The Jordan–Wigner solution of the transverse-field Ising model on an open chain of four sites

Each site has a spin ½ with Pauli matrices X, Y, Z, and a string is a product of these. Enclose the lowest eigenvalue E₀ of
  (a) H = 2X₁X₂ + 2X₂X₃ + 2X₃X₄ − Z₁ − Z₂ − Z₃ − Z₄
  (b) H = −3X₁X₂ + 2X₂X₃ − 3X₃X₄ − 3Z₁ − Z₂ − Z₃ − 3Z₄
  (c) H = −2X₁X₂ − X₂X₃ − 2X₃X₄ − 3Z₁ − Z₂ − 3Z₃ − 2Z₄
  (d) H = −X₁X₂ − X₂X₃ − X₃X₄ − Z₁ − Z₂ − Z₃ − Z₄

Bounds, including intermediate ones, are rounded outwards (lower ones down, upper ones up). Percentages come from the rounded numbers as printed.

(a) Let aⱼ = Z₁⋯Zⱼ₋₁Xⱼ and bⱼ = Z₁⋯Zⱼ₋₁Yⱼ, which all anticommute and square to 1. Then X₁X₂ = ia₂b₁, X₂X₃ = ia₃b₂, X₃X₄ = ia₄b₃, Z₁ = −ia₁b₁, Z₂ = −ia₂b₂, Z₃ = −ia₃b₃, Z₄ = −ia₄b₄. So H = Σ Mⱼₖ iaⱼbₖ. Rotating the a's and the b's separately makes M diagonal, so the levels are Σ ±ε over its singular values ε.

Here M = [[1, 0, 0, 0], [2, 1, 0, 0], [0, 2, 1, 0], [0, 0, 2, 1]] and MMᵀ = [[1, 2, 0, 0], [2, 5, 2, 0], [0, 2, 5, 2], [0, 0, 2, 5]], with characteristic polynomial x⁴ − 16x³ + 78x² − 112x + 1. Its roots x = ε² give
  0.09 < ε < 0.1, where it goes from about 0.098 to −0.11
  1.6 < ε < 1.61, where it goes from about −0.025 to 1.2
  2.33 < ε < 2.34, where it goes from about 0.42 to −1.5
  2.82 < ε < 2.83, where it goes from about −4.2 to 2.0
The lowest level is at least −0.1 − 1.61 − 2.34 − 2.83 = −6.88 and at most −6.840.

So −6.880 ≤ E₀ ≤ −6.840, and the gap 2ε to the next level is at least 0.18. The term-by-term bound, −10, is 45% deeper than this lower bound.

(b) Here M = [[3, 0, 0, 0], [−3, 1, 0, 0], [0, 2, 1, 0], [0, 0, −3, 3]] and MMᵀ = [[9, −9, 0, 0], [−9, 10, 2, 0], [0, 2, 5, −3], [0, 0, −3, 18]], with characteristic polynomial x⁴ − 42x³ + 523x² − 1638x + 81. Its roots x = ε² give
  0.22 < ε < 0.23, where it goes from about 2.9 to −4.2
  2.15 < ε < 2.16, where it goes from about −7.3 to 32
  4.28 < ε < 4.29, where it goes from about 4.7 to −8.2
  4.35 < ε < 4.36, where it goes from about −7.7 to 6.8
The lowest level is at least −0.23 − 2.16 − 4.29 − 4.36 = −11.04 and at most −11.000.

So −11.040 ≤ E₀ ≤ −11.000, and the gap 2ε to the next level is at least 0.44. The term-by-term bound, −16, is 45% deeper than this lower bound.

(c) Here M = [[3, 0, 0, 0], [−2, 1, 0, 0], [0, −1, 3, 0], [0, 0, −2, 2]] and MMᵀ = [[9, −6, 0, 0], [−6, 5, −1, 0], [0, −1, 10, −6], [0, 0, −6, 8]], with characteristic polynomial x⁴ − 32x³ + 304x² − 761x + 324. Its roots x = ε² give
  0.73 < ε < 0.74, where it goes from about 0.032 to −6.7
  1.73 < ε < 1.74, where it goes from about −8.2 to 2.5
  3.63 < ε < 3.64, where it goes from about 14 to −4.5
  3.9 < ε < 3.91, where it goes from about −1.9 to 27
The lowest level is at least −0.74 − 1.74 − 3.64 − 3.91 = −10.03 and at most −9.990.

So −10.030 ≤ E₀ ≤ −9.990, and the gap 2ε to the next level is at least 1.46. The term-by-term bound, −14, is 40% deeper than this lower bound.

(d) Here M = [[1, 0, 0, 0], [−1, 1, 0, 0], [0, −1, 1, 0], [0, 0, −1, 1]] and MMᵀ = [[1, −1, 0, 0], [−1, 2, −1, 0], [0, −1, 2, −1], [0, 0, −1, 2]], with characteristic polynomial x⁴ − 7x³ + 15x² − 10x + 1 = (x − 1)(x³ − 6x² + 9x − 1). Its roots x = ε² give
  ε² = 1, so ε = 1
  0.34 < ε < 0.35, where x³ − 6x² + 9x − 1 goes from about −0.038 to 0.014
  1.53 < ε < 1.54, where it goes from about 0.017 to −0.063
  1.87 < ε < 1.88, where it goes from about −0.14 to 0.0094
The lowest level is at least −0.35 − 1 − 1.54 − 1.88 = −4.77 and at most −4.740.

So −4.770 ≤ E₀ ≤ −4.740, and the gap 2ε to the next level is at least 0.68. The term-by-term bound, −7, is 47% deeper than this lower bound.